The one-dimensional soft-Coulomb model of [H–He–H]⁺

Three electrons on a continuous line repel by w(r) = 1/√(r² + 1), in atomic units. Fixed nuclei of charges 1, 2 and 1 at x = −2.25, −0.75 and 2.25 attract each with v(x) = −1/√((x + 2.25)² + 1) − 2/√((x + 0.75)² + 1) − 1/√((x − 2.25)² + 1). E is the lowest doublet. Nuclear repulsion is not included.

Bounds, including those on v and orbital energies, are rounded outwards (lower ones down, upper ones up). Gaps come from the printed numbers.

Cutting the line at ±10 with Neumann conditions can only lower E, and v ≥ −0.425 outside. With one, two or three electrons out there, their repulsion dropped and the rest bounded as below, the energy is at least −4.133 − 0.425 = −4.558, −2.423 − 2 × 0.425 = −3.273 or −3 × 0.425 = −1.275. So a lower bound for |x| < 10 holds on the whole line, up to −4.558.

At the nuclei, v(−2.25) = −1 − 2/√3.25 − 1/√21.25 = −2.326, v(−0.75) = −1/√3.25 − 2 − 1/√10 = −2.871 and v(2.25) = −1/√21.25 − 2/√10 − 1 = −1.849. Inside the cuts, orbitals 1 to 4 have energies of at least −2.423, −1.771, −1.430, −1.034. Dropping w gives E ≥ −2 × 2.423 − 1.771 = −6.617.

A preliminary trial state gives E ≤ −5.04. Bazley's inequality w ≥ P[P(w + c)⁻¹P]⁻¹P − c holds for any projection P and shift c > 0. If P keeps the orbital products with energy under the cutoff −5.04 + 3c, all others stay at or above −5.04, and a finite matrix gives the bound. Projected singly, the pairs in the orbitals (1,1,2), even or odd under exchange, would trade means for harmonic means:
pair | number | ⟨w⟩ | 1/⟨1/(w + 0.02)⟩ − 0.02
(1,1) even | 1 | 0.748 | 0.680
(1,2) odd | 1.5 | 0.552 − 0.094 ≈ 0.458 | 0.405
(1,2) even | 0.5 | 0.552 + 0.094 ≈ 0.646 | 0.546
First order is about −6.617 + 0.748 + 1.5 × 0.458 + 0.5 × 0.646 ≈ −4.859. The cutoff −4.98 keeps 14 doublets and gives −5.076. The best trial state's main configurations in the first eight orbitals have these uncertified weights.
orbitals | energy | in that matrix's lowest state | in the best trial state
(1,1,2) | −2 × 2.423 − 1.771 = −6.617 | 0.6734 | 0.6668
(1,1,3) | −2 × 2.423 − 1.430 = −6.276 | 0.2187 | 0.2107
(1,1,4) | −2 × 2.423 − 1.034 = −5.880 | 0.0635 | 0.0670
(1,2,3) | −2.423 − 1.771 − 1.430 = −5.624 | 0.0359 | 0.0416
(1,2,4) | −2.423 − 1.771 − 1.034 = −5.228 | 0.0017 | 0.0022
(2,2,3) | −2 × 1.771 − 1.430 = −4.972 | left out | 0.0021
(1,2,2) | −2.423 − 2 × 1.771 = −5.965 | 0.0041 | 0.0020
all others | – | 0.0027 | 0.0076

Rayleigh–Ritz with walls at ±10 gives upper bounds, and gaps are relative to w's effect, 1.57.
c | cutoff | Neumann states | lower | upper | gap | time
0.02 | −4.98 | 14 | −5.076 | −5.033 | 2.7% | 50 ms
0.2 | −4.44 | 35 | −5.055 | −5.041 | 0.89% | 60 ms
0.5 | −3.54 | 95 | −5.0479 | −5.0434 | 0.29% | 80 ms
1 | −2.04 | 343 | −5.0455 | −5.0444 | 0.070% | 0.20 s
2 | 0.96 | 1394 | −5.04483 | −5.04467 | 0.010% | 2.1 s
So −5.04483 ≤ E ≤ −5.04467. Removing electrons in turn (the least spin is lowest, by Lieb–Mattis) leaves [H–He–H]²⁺ in [−4.13207, −4.13206], costing 0.91260 to 0.91277, then [H–He–H]³⁺ in [−2.42295, −2.42294], costing 1.70911 to 1.70913.

Moving the three nuclei gives:
spacings | nuclear repulsion | that plus E
0.5, 2 | 2w(0.5) + 2w(2) + w(2.5) = 3.0547 | [−2.67141, −2.67080]
1, 2.5 | 2w(1) + 2w(2.5) + w(3.5) = 2.4317 | [−2.95440, −2.95393]
1.5, 3 | 2w(1.5) + 2w(3) + w(4.5) = 1.958786 | [−3.08605, −3.08588]
2, 3.5 | 2w(2) + 2w(3.5) + w(5.5) = 1.6228 | [−3.10947, −3.10866]
3, 4.5 | 2w(3) + 2w(4.5) + w(7.5) = 1.1985 | [−3.0472, −3.0458]
So along this path the total has a local minimum between (1.5, 3) and (3, 4.5).